Handy–Bessis bounds for the double well 0.5x¹⁰ + x⁸ + 5x⁶ − 5x⁴ − 0.5x²

A particle on the whole line has H = ½p² + V, with V = 0.5x¹⁰ + x⁸ + 5x⁶ − 5x⁴ − 0.5x² and ħ = m = 1. V has local minima of −0.852 at x ≈ ±0.771; a local maximum of 0 at x = 0. Bound the lowest level, E₀.

Bounds, including derived ones, are rounded outwards (lower ones down, upper ones up). Widths come from the printed numbers.

The lowest state has no node, so μₜ = ∫xᵗψ dx are the moments of a positive measure. For a test function h, (H − E)h = R with
  R = −0.5h″ + (0.5x¹⁰ + x⁸ + 5x⁶ − 5x⁴ − 0.5x² − E)h.
At E = E₀, ∫Rψ dx = 0. Taking h = xᵗ for even t gives
  0.5μₜ₊₁₀ + μₜ₊₈ + 5μₜ₊₆ − 5μₜ₊₄ − 0.5μₜ₊₂ − Eμₜ − 0.5t(t − 1)μₜ₋₂ = 0
With μ₀ = 1, in terms of E, μ₂, μ₄, μ₆ and μ₈,
  μ₁₀ = 2E + μ₂ + 10μ₄ − 10μ₆ − 2μ₈
  μ₁₂ = 2 − 4E − 2μ₂ + 2Eμ₂ − 19μ₄ + 30μ₆ − 6μ₈
  μ₁₄ = −4 − 12E + 6μ₂ − 4Eμ₂ − 62μ₄ + 2Eμ₄ + 41μ₆ + 42μ₈
  μ₁₆ = −12 + 84E + 18μ₂ − 12Eμ₂ + 444μ₄ − 4Eμ₄ − 482μ₆ + 2Eμ₆ − 43μ₈
  μ₁₈ = 84 − 86E − 115μ₂ + 84Eμ₂ − 448μ₄ − 12Eμ₄ + 900μ₆ − 4Eμ₆ − 396μ₈ + 2Eμ₈

Their Hankel matrix must be positive. For instance,
  μ₆μ₁₀ − μ₈² = 2Eμ₆ + μ₂μ₆ + 10μ₄μ₆ − 10μ₆² − 2μ₆μ₈ − μ₈² ≥ 0
  μ₈μ₁₂ − μ₁₀² = −4E² − 4Eμ₂ − 40Eμ₄ + 40Eμ₆ + 2μ₈ + 4Eμ₈ − μ₂² − 20μ₂μ₄ + 20μ₂μ₆ + 2μ₂μ₈ + 2Eμ₂μ₈ − 100μ₄² + 200μ₄μ₆ + 21μ₄μ₈ − 100μ₆² − 10μ₆μ₈ − 10μ₈² ≥ 0
Where that fails, some h has R > 0, which the integral above forbids at E₀. At E = 0.3,
  h = x⁶ − 2.4x⁴ − 2x² + 6.3
  h″ = 30x⁴ − 28.8x² − 4
  R = 0.5x¹⁶ − 0.2x¹⁴ + 1.6x¹² − 15.85x¹⁰ + 7.8x⁸ + 42.4x⁶ − 44.78x⁴ + 11.85x² + 0.11
R is positive, with minimum 0.094 at x ≈ ±0.752. As h > 0 too, the local energy E + R/h exceeds E, and E₀ > 0.3 (Barta).
At E = 1.2,
  h = x⁶ − 10x⁴ + 40x² − 36
  h″ = 30x⁴ − 120x² + 80
  R = 0.5x¹⁶ − 4x¹⁴ + 15x¹² − 33x¹⁰ + 213.5x⁸ − 376.2x⁶ + 157x⁴ + 30x² + 3.2
R is positive, with minimum 3.2 at x = 0. Here h changes sign at x ≈ ±1.11. Kept only where h < 0, so that hR < 0, the test function is a trial state of energy below E, so E₀ < 1.2.
The table has the best bounds found as more moments are used, each with an exactly checked h. Diagonalization guides the search for E. The interval's width is relative to the first excitation energy, E₁ − E₀ ≈ 2.04.

moments up to | largest parity block | E₀ | width | seconds
x¹⁰ | 3 | ≥ −0.9 | — | 0.02
x¹² | 4 | ≥ −0.9 | — | 0.03
x¹⁴ | 4 | ≥ −0.5 | — | 0.03
x¹⁶ | 5 | [0.34, 1.01] | 0.33 | 0.03
x²⁰ | 6 | [0.34, 0.58] | 0.12 | 0.04
x²⁴ | 7 | [0.506, 0.540] | 0.017 | 0.05
x²⁸ | 8 | [0.5139, 0.5191] | 0.0025 | 0.06
x³² | 9 | [0.51662, 0.51728] | 3.2×10⁻⁴ | 0.08
x⁴⁰ | 11 | [0.516956, 0.5169760] | 9.8×10⁻⁶ | 0.1

Any positive factor may multiply both the measure and the test function, which changes the recursion. With moments up to x²⁰, and factors scaled to the diagonalized state's size:

factor | E₀ | width
exp(−0.4x²) | [0.39, 0.544] | 0.075
exp(−x²) | [0.467, 0.59] | 0.060
exp(−3x²) | [0.40, 0.541] | 0.069
exp(−0.4x⁴) | [0.487, 0.5205] | 0.016
exp(−x⁴) | [0.486, 0.526] | 0.020
exp(−3x⁴) | ≤ 0.80 | —

With the factor exp(−0.4x⁴),
  R = −0.5h″ + 1.6x³h′ + (0.5x¹⁰ + x⁸ + 3.72x⁶ − 5x⁴ + 1.9x² − E)h
  0.5μₜ₊₁₀ + μₜ₊₈ + 3.72μₜ₊₆ − 5μₜ₊₄ + 0.1(16t + 19)μₜ₊₂ − Eμₜ − 0.5t(t − 1)μₜ₋₂ = 0
At E = 0.48,
  h = x⁸ − 3x⁶ + 2.5x⁴ − 4x² + 8.3
  h′ = 8x⁷ − 18x⁵ + 10x³ − 8x
  h″ = 56x⁶ − 90x⁴ + 30x² − 8
  R = 0.5x¹⁸ − 0.5x¹⁶ + 1.97x¹⁴ − 15.66x¹² + 39.15x¹⁰ − 54.06x⁸ + 45.066x⁶ − 18.1x⁴ + 2.69x² + 0.016
R is positive, with minimum 0.016 at x = 0. Also h > 0, so E₀ > 0.48.
At E = 0.522,
  h = x¹⁰ − 6.7x⁸ + 14.1x⁶ − 10.42x⁴ + 15.2x² − 29.17
  h′ = 10x⁹ − 53.6x⁷ + 84.6x⁵ − 41.68x³ + 30.4x
  h″ = 90x⁸ − 375.2x⁶ + 423x⁴ − 125.04x² + 30.4
  R = 0.5x²⁰ − 2.35x¹⁸ + 4.07x¹⁶ − 21.034x¹⁴ + 101.032x¹² − 207.6594x¹⁰ + 200.1214x⁸ − 90.7586x⁶ + 17.30924x⁴ − 0.8374x² + 0.02674
R is positive, with minimum 0.015 at x ≈ ±0.176. Here h changes sign at x ≈ ±1.58, so E₀ < 0.522.

moments up to | E₀ with this factor | width | seconds
x¹⁰ | ≥ −0.1 | — | 0.02
x¹² | [−0.1, 0.70] | 0.39 | 0.03
x¹⁴ | [0.23, 0.70] | 0.23 | 0.04
x¹⁶ | [0.30, 0.68] | 0.19 | 0.04
x²⁰ | [0.487, 0.5205] | 0.016 | 0.05
x²⁴ | [0.5140, 0.5189] | 0.0024 | 0.06
x²⁸ | [0.51670, 0.51707] | 1.8×10⁻⁴ | 0.07
x³² | [0.516941, 0.516992] | 2.5×10⁻⁵ | 0.09
x⁴⁰ | [0.51697272, 0.51697325] | 2.6×10⁻⁷ | 0.1

Perturbation theory about the oscillator 18x², whose lowest state is exp(−3x²), multiplies that state by 1 + h₁ + h₂ + …, with
  h₁ = (441115x² + 29750x⁴ − 44560x⁶ − 7920x⁸ − 2304x¹⁰)/276480
Its partial sums, of the terms as rounded, compare with the best bounds on E₀ as follows.

order | energy term | sum | (sum − nearer bound)/(E₁ − E₀)
0 and 1 | 77665/55296 ≈ 1.40453 | 1.40453 | 0.44
2 | ≈ −0.42263 | 0.98190 | 0.23
3 | ≈ −0.20772 | 0.77418 | 0.13
4 | ≈ −0.11751 | 0.65667 | 0.068
5 | ≈ −0.06556 | 0.59111 | 0.036
6 | ≈ −0.07575 | 0.51536 | −7.9×10⁻⁴

Let E* be the lowest level for odd states. With test functions x exp(−0.4x⁴) h,
  R = −0.5h″ + (1.6x³ − x⁻¹)h′ + (0.5x¹⁰ + x⁸ + 3.72x⁶ − 5x⁴ + 3.5x² − E)h
  0.5μₜ₊₁₀ + μₜ₊₈ + 3.72μₜ₊₆ − 5μₜ₊₄ + 0.1(16t + 35)μₜ₊₂ − Eμₜ − 0.5t(t + 1)μₜ₋₂ = 0
  μ₁₀ = 2E − 7μ₂ + 10μ₄ − 7.44μ₆ − 2μ₈
  μ₁₂ = 6 − 4E + 14μ₂ + 2Eμ₂ − 33.4μ₄ + 24.88μ₆ − 3.44μ₈
  μ₁₄ = (−7500 − 4300E + 27550μ₂ − 2500Eμ₂ − 4750μ₄ + 1250Eμ₄ − 8879μ₆ + 19850μ₈)/625
At E = 2.4,
  h = x⁸ − 3.5x⁶ + 6x⁴ − 13x² + 16.2
  h′ = 8x⁷ − 21x⁵ + 24x³ − 26x
  h″ = 56x⁶ − 105x⁴ + 72x² − 26
  R = 0.5x¹⁸ − 0.75x¹⁶ + 3.22x¹⁴ − 18.52x¹² + 51.22x¹⁰ − 110.41x⁸ + 157.064x⁶ − 109x⁴ + 27.9x² + 0.12
R is positive, with minimum 0.12 at x = 0. Also h > 0, so E* > 2.4.
At E = 2.573,
  h = x¹⁰ − 6x⁸ + 12.7x⁶ − 14.8x⁴ + 24.7x² − 29.45
  h′ = 10x⁹ − 48x⁷ + 76.2x⁵ − 59.2x³ + 49.4x
  h″ = 90x⁸ − 336x⁶ + 381x⁴ − 177.6x² + 49.4
  R = 0.5x²⁰ − 2x¹⁸ + 4.07x¹⁶ − 22.02x¹⁴ + 94.294x¹² − 208.954x¹⁰ + 263.242x⁸ − 196.2511x⁶ + 84.1204x⁴ − 18.6281x² + 1.67485
R is positive, with minimum 0.039 at x ≈ ±0.957. Here h changes sign at x ≈ ±1.51, so E* < 2.573.
Moments up to x⁴⁰ put E* in [2.56093401, 2.56093482], and E* − E₀ in [2.04396076, 2.04396210].